Exactly solvable pieces for the spin-2 Heisenberg model on a 1/4-depleted body-centred cubic lattice, J = (1/2, 1, 1/2, −1/2)

Spins 2 sit on an infinite body-centred cubic lattice with 1/4 of its sites removed. Its 3D cell has six sites (A1, A2, B, C1, C2, D), and B(−1,0,0) is B shifted by (−1,0,0) cells. Each cell's 16 bonds form four symmetry classes:
class 1, J₁ = 1/2: A1–B, A1–B(−1,0,0), A1–B(−1,−1,0), A2–B, A2–B(0,−1,0), A2–B(−1,−1,0) (making sheets)
class 2, J₂ = 1: A1–C1, A1–C1(−1,0,0), A1–C1(0,1,0), A2–C2, A2–C2(1,0,0), A2–C2(0,−1,0) (making sheets)
class 3, J₃ = 1/2: A1–C2, A2–C1 (making dimers)
class 4, J₄ = −1/2: A1–D(0,1,1), A2–D (making three-site paths)
H = Σ J Sᵢ·Sⱼ counts each bond once, with ħ = 1. Bound the ground-state energy per site, e.

Decimal bounds are rounded outwards (lower ones down, upper ones up). Gaps and percentages come from the printed numbers.

Let cₖ be the mean of ⟨S·S⟩ over class k. The classes have 1, 1, 1/3 and 1/3 bonds per site, so e = (1/2)c₁ + c₂ + (1/6)c₃ − (1/6)c₄. An operator inequality on a small piece, averaged over its symmetry copies, constrains c₁, c₂, c₃ and c₄ in any state. Minimizing e under such constraints gives a lower bound. A piece's sites are numbered as listed, and a sum of spins shares its letter with its quantum number.

Single bonds allow −6 ≤ c₁, c₂, c₃, c₄ ≤ 4, so e ≥ −32/3, with the optimum c = (−6, −6, −6, 4).

Stars.
(a) On the four-arm star {A1, C1, C2, C1(−1,0,0), C1(0,1,0)}, K = S₂+S₃+S₄+S₅ and T = S₁+K give S₁·K = (1/2)T(T+1) − (1/2)K(K+1) − 3, with minimum −18 at (K, T) = (8, 6) (next −16 at (7, 5), then −14 at (6, 4)). Its bonds 1–2, 1–4, 1–5 (class 2) and 1–3 (class 3) give 3c₂ + c₃ ≥ −18, which the last optimum's −24 violates.
(b) On the six-arm star {A1, B, C1, B(−1,0,0), C1(−1,0,0), C1(0,1,0), B(−1,−1,0)}, K = S₂+…+S₇ and T = S₁+K give S₁·K = (1/2)T(T+1) − (1/2)K(K+1) − 3, with minimum −26 at (K, T) = (12, 10) (next −24 at (11, 9), then −22 at (10, 8)). Its bonds 1–2, 1–4, 1–7 (class 1) and 1–3, 1–5, 1–6 (class 2) give 3c₁ + 3c₂ ≥ −26, which the last optimum's −36 violates.
By c₄ ≤ 4, (a) and (b), e = (1/6)(−c₄) + (1/6)(3c₂ + c₃) + (1/6)(3c₁ + 3c₂) ≥ −2/3 − 3 − 13/3 = −8, now at c = (−4, −14/3, −4, 4).

Complete multipartite pieces.
(c) On the square {A1, A2, C1, C2} (opposite corners first), K = S₁+S₂, L = S₃+S₄ and T = K+L give K·L = (1/2)T(T+1) − (1/2)L(L+1) − (1/2)K(K+1), with minimum −20 at (K, L, T) = (4, 4, 0) (next −19 at (4, 4, 1)). Its bonds 1–3, 2–4 (class 2) and 1–4, 2–3 (class 3) give 2c₂ + 2c₃ ≥ −20, which the last optimum's −52/3 satisfies.
They gain nothing, as c = (−4, −14/3, −4, 4) still satisfies all 7 inequalities kept for these pieces. The others aren't listed here.

Trial states give upper bounds.
Put B, C1 and C2 down and A1, A2 and D up in every cell. Then 6 of 6, 6 of 6, 2 of 2 and 0 of 2 bonds are antiparallel, so c = (−4, −4, −4, 4) and e ≤ −22/3 < −7.3333.
On each antiparallel bond, with i up and j down, now apply exp(−2iθ SˣᵢSʸⱼ), and write s = sin θ, u = cos θ. These gates commute, and a partner of spin S shortens a site's mean spin by u^(2S). Summing 2S over a site's partners gives m = 28 (A1, A2), 24 (B), 16 (C1, C2) and 0 (D). With g = uᵐ⁻¹, a gated bond's ⟨S·S⟩ is multiplied by gᵢgⱼ + s(gᵢ + gⱼ), and any other's by u^(2S) for each partner that its ends don't share:
  c₁ = −4u⁵⁰ − 4su²³ − 4su²⁷
  c₂ = −4u⁴² − 4su¹⁵ − 4su²⁷
  c₃ = −4u⁴² − 4su¹⁵ − 4su²⁷
  c₄ = 4u²⁸
At s = 0.04, c ≈ (−4.156694, −4.182397, −4.182397, 3.911326) and e ≤ −7.6096.

Each row keeps the pieces above it, except in the last column. Gaps run from the exact fractions above to the −7.6096 of the gated state, relative to its magnitude.
pieces added | inequalities kept for these pieces (the strongest for each left side) | e ≥ | gap | e ≥ from these and single bonds
single bonds | 8 | −10.6667 | 40% | −10.6667
stars | 37 | −8.0000 | 5.1% | −8.0000
complete multipartite pieces | 7 | −8.0000 | 5.1% | −9.3334
The last column also rests on:
  2c₁ + 2c₂ ≥ −20, from equal weights on the square {A1, A1(1,0,0), B, C1} (opposite corners first)
  for complete multipartite pieces, e = (1/3)c₂ + (1/6)(−c₄) + (1/12)(2c₂ + 2c₃) + (1/4)(2c₁ + 2c₂) ≥ −2 − 2/3 − 5/3 − 5 = −28/3
Of the inequalities kept in all rows together, 40 aren't printed above, as no bound in the table needs them.

So −8.0000 ≤ e ≤ −7.6096. The gated state leaves slack 0.0887 in c₄ ≤ 4, 1.2704 in (a) and 0.9827 in (b). Multiplied by 1/6, 1/6 and 1/6, that is 4%, 54% and 42% of the gap of 0.3904. With e ≤ −7.6096, single bonds and the lettered inequalities force −5.448 ≤ c₁ ≤ −1.885; c₂ ≤ −3.219; c₃ ≤ 2.343; c₄ ≥ 1.657.

Varying J₃ alone also uses:
  c₁ + 3c₂ ≥ −18, from equal weights on the four-arm star {A1, B, C1, C1(−1,0,0), C1(0,1,0)}
  3c₁ + 3c₂ + c₃ ≥ −30, from equal weights on the seven-arm star {A1, B, C1, C2, B(−1,0,0), C1(−1,0,0), C1(0,1,0), B(−1,−1,0)}
The bound is then a broken line:
J₃ | optimal c | e ≥
0 to 1 | (−4, −14/3, −4, 4) | −22/3 − (4/3)J₃
1 to 2 | (−4, −4, −6, 4) | −20/3 − 2J₃